Building the Kantorovich potential of five electrons on 8 sites of a square lattice

A finite lattice model has five electrons, at most two per site. The sites are A (0,0), B (1,0), C (2,0), D (1,1), E (2,1), F (1,2), G (2,2), H (2,3):

  A B C
    D E
    F G
      H

The Coulomb pair energy 36/r is rounded to w = 36, 25, 18, 16, 13, 12, 11, 10 at squared distances r² = 1, 2, 4, 5, 8, 9, 10, 13. A pair on one site has w = 110. The mean occupations are ρ = A 0.2, B 0.55, C 0.5, D 1.2, E 1.05, F 0.75, G 0.65, H 0.1. A plan is a mixture of configurations (lists of occupied sites) with these means, and V is the least mean repulsion of any plan. No quantum state with these occupations has less.

The pair energies are
    A   B   C   D   E   F   G   H
A 110  36  18  25  16  16  13  10
B     110  36  36  25  18  16  11
C         110  25  36  16  18  12
D             110  36  36  25  16
E                 110  25  36  18
F                     110  36  25
G                         110  36
H                             110

Given any potential u on the sites, call a configuration's repulsion minus its sum of u its net energy. If c is the lowest of the 504 net energies, averaging gives V ≥ c + Σ u_i ρ_i. Start from the potential of ρ less the one unit of charge nearest the site (its own first), rounded: u = A 71, B 103, C 98, D 142, E 128, F 107, G 106, H 65. The lowest is BDEFH, with c = 246 − 103 − 142 − 128 − 107 − 65 = −299, so V ≥ −299 + 580.3 = 281.3.

If every lowest configuration has at most k electrons in a set S, but ρ(S) > k, raising u on S by δ gains δ(ρ(S) − k), until a fuller configuration ties. Each step scans many sets for an S with a large gain. It lists the configurations that are lowest, then one that ties with them soonest and its present net energy.
1. S = DE has ρ = 2.25 but gets 2 from BDEFH. CDDEH has 3 there, at 330 − 98 − 142 − 142 − 128 − 65 = −245, so δ = 54. Now u = (71, 103, 98, 196, 182, 107, 106, 65), c = −407, V ≥ 294.8.
2. S = ABCEFG has ρ = 3.7 but gets at most 3 from BDEFH, CDDEH. ACDEF has 4 there, at 249 − 71 − 98 − 196 − 182 − 107 = −405, so δ = 2. Now u = (73, 105, 100, 196, 184, 109, 108, 65), c = −413, V ≥ 296.2.
3. S = BCE has ρ = 2.1 but gets 2 from ACDEF, ACDEG, BDEFG, BDEFH. BDEEF has 3 there, at 372 − 105 − 196 − 184 − 184 − 109 = −406, so δ = 7. Now u = (73, 112, 107, 196, 191, 109, 108, 65), c = −427, V ≥ 296.9.
4. S = BCD has ρ = 2.25 but gets 2 from ACDEF, ACDEG, BDEEF, BDEFG, BDEFH. BCDEF has 3 there, at 289 − 112 − 107 − 196 − 191 − 109 = −426, so δ = 1. Now u = (73, 113, 108, 197, 191, 109, 108, 65), c = −429, V ≥ 297.15.
5. S = CEFGH has ρ = 3.05 but gets 3 from ACDEF, ACDEG, BCDEF, BDEEF, BDEFG, BDEFH, CDDEG. CDEFH has 4 there, at 245 − 108 − 197 − 191 − 109 − 65 = −425, so δ = 4. Now u = (73, 113, 112, 197, 195, 113, 112, 69), c = −441, V ≥ 297.35.

The lowest configurations can now be mixed into ρ, and such a plan attains the bound:
probability | configuration | repulsion | sum of u
0.4 | BDEFG | 36 + 25 + 18 + 16 + 36 + 36 + 25 + 25 + 36 + 36 = 289 | 730
0.2 | CDDEG | 25 + 25 + 36 + 18 + 110 + 36 + 25 + 36 + 25 + 36 = 372 | 813
0.15 | ACDEF | 18 + 25 + 16 + 16 + 25 + 36 + 16 + 36 + 36 + 25 = 249 | 690
0.05 | ACDEG | 18 + 25 + 16 + 13 + 25 + 36 + 18 + 36 + 25 + 36 = 248 | 689
0.05 | BCDEF | 36 + 36 + 25 + 18 + 25 + 36 + 16 + 36 + 36 + 25 = 289 | 730
0.05 | BDEEF | 36 + 25 + 25 + 18 + 36 + 36 + 36 + 110 + 25 + 25 = 372 | 813
0.05 | BDEFH | 36 + 25 + 18 + 11 + 36 + 36 + 16 + 25 + 18 + 25 = 246 | 687
0.05 | CDEFH | 25 + 36 + 16 + 12 + 36 + 36 + 16 + 25 + 18 + 25 = 245 | 686
Hence V = 0.4·289 + 0.2·372 + 0.15·249 + 0.05·248 + 0.05·289 + 0.05·372 + 0.05·246 + 0.05·245 = 297.35, which is 224.5 below the mean field, ½Σ_ij w_ij ρ_i ρ_j = 521.85. Relative to that 224.5, the gap was 7.1% initially, 1.1% after step 1, 0.20% after step 3 and 0.089% after step 4.

A state with this density exceeds V by its mean net energy above c. The next configurations are BCDEG (1 above), CDDEH (1 above), CDEFG (1 above), BDEEH (3 above), BCDEH (6 above) and ACDEH (7 above). So any state with this density, quantum or classical, whose repulsion is at most 297.45 has at least 90% of its probability on the eight lowest ones.